Consistent marginals for the spin-½ XYZ bond-alternating chain

Each cell n ∈ ℤ has spins aₙ and bₙ of length ½ (ħ = 1), and

H = Σₙ [aˣₙbˣₙ + 0.25 aʸₙbʸₙ + 2 aᶻₙbᶻₙ − 1.5 bˣₙaˣₙ₊₁ − 0.375 bʸₙaʸₙ₊₁ − 3 bᶻₙaᶻₙ₊₁].

Bound the ground-state energy per cell, e, by requiring a cluster's density matrix to look translation invariant.

Gaps and percentages come from the printed, rounded numbers, unless stated otherwise.

On the consecutive sites a₁, b₁, a₂, b₂, a₃ (written a₁…a₃), sharing each term equally among its copies gives

K = (1/2) (aˣ₁bˣ₁ + aˣ₂bˣ₂) + (1/8) (aʸ₁bʸ₁ + aʸ₂bʸ₂) + aᶻ₁bᶻ₁ + aᶻ₂bᶻ₂ − (3/4) (bˣ₁aˣ₂ + bˣ₂aˣ₃) − (3/16) (bʸ₁aʸ₂ + bʸ₂aʸ₃) − (3/2) (bᶻ₁aᶻ₂ + bᶻ₂aᶻ₃),

whose translates add up to H. The sectors of K begin at −1.3593 for even parity of the number of steps down from all spins up and −1.3593 for odd. So e ≥ −1.3593 (bounds are verified and rounded outwards). Averaged over translations, the true state has the same reduced density matrix (marginal) on a₁b₁a₂ and a₂b₂a₃, and minimizing ⟨K⟩ under that condition raises the bound to −1.3393. To see what matters, each row below requires one more operator to have the same mean on all its copies in the cluster. Each was picked for its gain and simplicity, from up to 13 tried at that step.

operator | copies' means in the previous optimal density matrix | e ≥ | part of the full gain so far | lost if only this row is dropped (from unrounded values)
aᶻₙbᶻₙ | −0.236, −0.207 | −1.3499 | 47% | 20%
bᶻₙaᶻₙ₊₁ | 0.223, 0.242 | −1.3406 | 94% | 26%
bˣₙaˣₙ₊₁ | 0.089, 0.103 | −1.3398 | 98% | 4%
aʸₙbʸₙ | −0.068, −0.058 | −1.3394 | 99.5% | 2%

The multipliers of these conditions add terms that cancel between translates. Rounded, they give the certificate

K′ = 0.5 aˣ₁bˣ₁ + 0.5 aˣ₂bˣ₂ + 0.25 aʸ₂bʸ₂ + 0.5 aᶻ₁bᶻ₁ + 1.5 aᶻ₂bᶻ₂ − 0.75 bˣ₁aˣ₂ − 0.75 bˣ₂aˣ₃ − 0.1875 bʸ₁aʸ₂ − 0.1875 bʸ₂aʸ₃ − 2.5 bᶻ₁aᶻ₂ − 0.5 bᶻ₂aᶻ₃.

The sectors of K′ begin at −1.34072 for even parity and −1.34072 for odd. So e ≥ −1.3408. The last row's −1.3394 uses the multipliers before rounding, and the full −1.3393 uses all the conditions, in separate certificates.

Matrix-product states of bond dimension χ give e ≤ −1.3222 (χ = 2) and −1.3234 (χ = 4 to 32). The best product state found has −1.2500, so the correlation energy is about 0.0734. The table's three lower bounds impose no condition, equal means for the terms of H, and equal marginals. The gap from the third to −1.3234 is given relative to the correlation energy.

best cluster tried of each length | states | no condition | terms of H | marginals | gap | time
a₁b₁a₂ | 8 | −1.387 | −1.387 | −1.387 | 87% | 0.3 s
a₁…b₂ | 16 | −1.387 | −1.387 | −1.387 | 87% | 0.03 s
a₁…a₃ | 32 | −1.3593 | −1.3394 | −1.3393 | 22% | 0.03 s
a₁…b₃ | 64 | −1.354 | −1.3394 | −1.3393 | 22% | 0.03 s
a₁…a₄ | 128 | −1.348 | −1.3286 | −1.3285 | 6.9% | 0.08 s
a₁…b₄ | 256 | −1.343 | −1.3286 | −1.3285 | 6.9% | 0.8 s

Hence −1.3285 ≤ e ≤ −1.3234. The lower bound comes from the marginals on a₁…a₄, by a separate certificate that is not printed. On a₁…b₄, operators outside H close 2% of the gap left at −1.3286.

uncertified mean | optimum on 5 spins | on 8 | trial state
aˣₙbˣₙ | −0.069 | −0.060 | −0.054
aʸₙbʸₙ | −0.061 | −0.054 | −0.050
aᶻₙbᶻₙ | −0.222 | −0.225 | −0.229
bˣₙaˣₙ₊₁ | 0.094 | 0.083 | 0.073
bʸₙaʸₙ₊₁ | −0.088 | −0.078 | −0.069
bᶻₙaᶻₙ₊₁ | 0.234 | 0.237 | 0.238

The optimum has entropy 1.00 bits on a₁…a₃ but 1.22 on a₁b₁a₂, a drop that no translation-invariant state can have. On a₁…b₄ the drop is 1.2 bits.

With coefficient g on O = bᶻₙaᶻₙ₊₁, equal marginals within a₁…a₄ and freshly optimized trial states with χ ≤ 16 give:

g | e ≥ | e ≤ | product state | gap | ⟨O⟩ at the optimum | in the trial state
−0.75 | −0.9056 | −0.8989 | −0.6875 | 3.2% | 0.071 | 0.065
−1.5 | −1.002 | −0.988 | −0.875 | 12% | 0.178 | 0.188
−3 | −1.3285 | −1.3234 | −1.2500 | 6.9% | 0.237 | 0.238
−4.5 | −1.6909 | −1.6870 | −1.6250 | 6.3% | 0.245 | 0.245
−6 | −2.0600 | −2.0564 | −2.0000 | 6.4% | 0.247 | 0.247